Stark shift of cyclopropanecarboxylic acid at 100 kV/cm

Treat cyclopropanecarboxylic acid (SMILES O=C(O)C1CC1), with the dihedrals O(terminal)–C–C–H near 180° and O–C–O–H near 0°, as a rigid rotor with principal axes a, b and c, ignoring nuclear spin and any torsion or inversion (whose tunnelling can average away a component of a real dipole). Its calculated dipole (B3LYP/def2-SVPD) is 0.69 D along the a axis and 1.58 D along the b axis. With no angular momentum about the field, a state is a function of the field's direction n = (x, y, z) in the frame (a, b, c). In GHz, with its rounded rotational constants, a coupling of 0.5034 per D·kV/cm and L = −i n×∇ on the unit sphere,

H = 7.63 L_x² + 2.7 L_y² + 2.36 L_z² − 34.7x − 79.5y.

Bound its lowest eigenvalue E, and how well 100 kV/cm orients the dipole. All claims are about this model, not about experiment.

Bounds, including derived ones and any figure marked "at least", are rounded outwards (lower ones down, upper ones up), and the field term's minimum is rounded down. Gaps and percentages come from the printed bounds.

The field term alone gives E ≥ −86.7430. To use the kinetic energy, take Barta's bound E ≥ min Hψ/ψ with ψ = exp(k·n). The linear part of this local energy is (5.06k_x − 34.7)x + (9.99k_y − 79.5)y, when k_z = 0, and the rest is −7.63(n×k)_x² − 2.7(n×k)_y² − 2.36(n×k)_z². Cancelling the linear part, with k ≈ (6.86, 7.96, 0), proves E ≥ −611, worse than before. The better choice k = (1.1, 2.1, 0) has

Hψ/ψ ≈ −29.134x − 58.521y − 10.408x² + 10.903xy − 2.856y² − 36.915z².

Add 36.92(x² + y² + z² − 1), which is zero, and complete the squares:

26.51(x + 0.2056y − 0.5494)² + 32.94(y − 0.7973)² + 0.0047z² − 65.864.

Done in exact fractions, this gives E ≥ −65.87.

From above, k = (1.5, 2.8, 0) has |⟨n⟩| = coth 2|k| − 1/(2|k|) = 0.842599, with |k| = 3.17648, and energy (0.842599/3.17648)(2.53·1.5² + 4.995·2.8² − 34.7·1.5 − 79.5·2.8). Hence E ≤ −60.95.

For a convergent ladder, keep the spherical harmonics up to J, and within the rest replace the field term by its minimum, about −86.7430. That lowers H and leaves only shell J + 1 coupled; higher shells lie above 2.36(J + 2)(J + 3) − 86.7430. At J = 0 the coupled levels solve E = −34.7²/[3(−81.68 − E)] − 79.5²/[3(−76.75 − E)], the rest of shell 1 lies at −76.41, and the bound is the least of all these.

J | lower | Ritz (upper) | gap/|E| | time
0 | −103 | 0 | 168% | 5 ms
1 | −91 | −45 | 75% | 5 ms
2 | −76 | −57 | 31% | 6 ms
3 | −64.0 | −60.8 | 5.2% | 6 ms
4 | −61.59 | −61.39 | 0.33% | 7 ms
5 | −61.473 | −61.462 | 0.018% | 8 ms
6 | −61.46767 | −61.46721 | 0.00075% | 10 ms
7 | −61.467491 | −61.467476 | 2.4×10⁻⁵% | 20 ms
8 | −61.467487 | −61.467485 | 3.3×10⁻⁶% | 20 ms

So the exponentials miss E by 7.2% from below and 0.84% from above, and the ladder passes them at J = 3 and J = 4. Second-order perturbation theory, −(34.7²/5.06 + 79.5²/9.99)/3 = −290, is too low by at least 220. Harmonic libration about the field, with quanta 20.23 and 34.45, gives half their sum less 86.7430, or −59.4, too high by at least 2.0. Taken alone, the dipole along a gives [−22.752, −22.751] and the dipole along b gives [−54.468, −54.467]; their sum is too low by at least 15.

E is concave in the field, and its slope against the relative field is −√(34.7² + 79.5²)⟨cos⟩, for the angle between dipole and field. At 99 and 101 kV/cm it is at least −60.73766 and −62.19801, against at most −61.46748 midway. So (−60.73766 + 61.46748)/0.01 ≤ √(34.7² + 79.5²)⟨cos⟩ ≤ (−61.46748 + 62.19801)/0.01, and for cyclopropanecarboxylic acid ⟨cos⟩ lies in [0.84135, 0.84218]. The last Ritz state has ⟨n⟩ = (0.384, 0.751, 0), uncertified, for a dipole along (0.4, 0.917, 0). The next eigenvalue of this H, 5.06 above E without a field, lies in [−41.59043, −41.59041] by the last row's matrices, which is 19.8770 to 19.8771 above it.

Gaps and ratios use the printed bounds unless stated. Intermediate decimals and uncertified values are each rounded from full precision. The comparisons with E use the table's best bounds, which are tighter than the worked exponentials'.